He⁺ in a spherical cavity with a Robin wall: Temple and Lehmann bounds

In atomic units, H = −½∇² − 2/r acts in the 3D continuum region r < 1, with ∂ψ/∂r = ½ψ at r = 1. Enclose E, the second level with ℓ = 1. Levels are counted within that sector.

Bounds, including intermediate ones, are rounded outwards (lower ones down, upper ones up). Gaps and percentages come from the printed numbers.

If E < ρ ≤ E₃, the third level, then (H − E)(H − ρ) ≥ 0. That gives Temple's E ≥ ⟨H⟩ − variance/(ρ − ⟨H⟩) whenever ⟨H⟩ < ρ. A polynomial with two nodes whose local energy Hψ/ψ is proved to exceed 36.7 shows that E₃ does too. Rounding down, take ρ = 36.

Put r = x and write the radial function as r f(x). On 0 < x < 1,
  Hf = [−x f″ − 4f′ − 4f]/(2x).
The measure is x⁴ dx, and f needs f′(1) = −½f(1). The first three basis functions are
  f₁ = 3 − x,  Hf₁ = −4/x + 2
  f₂ = 5x − 3x²,  Hf₂ = −10/x + 5 + 6x
  f₃ = 7x² − 5x³,  Hf₃ = −35 + 31x + 10x²
i, j | ⟨fᵢ, fⱼ⟩ | ⟨fᵢ, Hfⱼ⟩ | ⟨Hfᵢ, Hfⱼ⟩
1, 1 | 33/35 | −4/3 | 32/15
1, 2 | 7/8 | −25/21 | 38/15
2, 2 | 23/28 | −79/84 | 94/21
1, 3 | 29/36 | −89/84 | 286/105
2, 3 | 55/72 | −41/56 | 247/42
3, 3 | 71/99 | −4/9 | 1163/126

The 2×2 secular equation 417ε² − 4768ε − 7680 = 0 has roots −1.4315 and 12.866 (rounded up), so E ≤ 12.866. Lehmann's vector, which maximizes the Temple bound, is near
  f = 37f₁ − 40f₂ = 111 − 237x + 120x²,
  Hf = 252/x − 126 − 240x,
with ⟨H⟩ = 6780/527 ≈ 12.865 and variance 6.082. Subtracting 6.082/23.14 ≈ 0.263 gives E ≥ 12.602.
The 3×3 secular equation 1099ε³ − 54180ε² + 455145ε + 765930 = 0 has roots −1.4317, 12.851 and 37.881 (rounded up), so E ≤ 12.851. Lehmann's vector is near
  f = 13f₁ − 15f₂ + f₃ = 39 − 88x + 52x² − 5x³,
  Hf = 98/x − 84 − 59x + 10x²,
with ⟨H⟩ = 295460/22997 ≈ 12.8478 and variance 5.674. Subtracting 5.674/23.15 ≈ 0.2451 gives E ≥ 12.602.

More polynomials close the gap, which is given relative to Δ = E₃ − E ≈ 24.0:
functions | Ritz upper | Temple with Ritz's vector | Lehmann lower | gap/Δ | seconds
2 | 12.87 | 12.60 | 12.60 | 0.011 | 0.002
3 | 12.86 | 12.60 | 12.60 | 0.011 | 0.003
4 | 12.7737 | 12.7709 | 12.7722 | 6.3e-5 | 0.004
5 | 12.77337 | 12.77214 | 12.77246 | 3.8e-5 | 0.005
7 | 12.77324614 | 12.77324480 | 12.77324517 | 4.0e-8 | 0.008

At ρ = 36, raising the lower bound from 12.60 to 12.77324517 closes 67% of the 3-function gap.

Local-energy bounds on the same level with ∂ψ/∂r = −σψ at r = 1:
σ | lower | upper
0 | 13.310 | 13.311
1 | 14.396 | 14.397
10 | 20.487 | 20.488
∞ (ψ = 0) | 25.076 | 25.077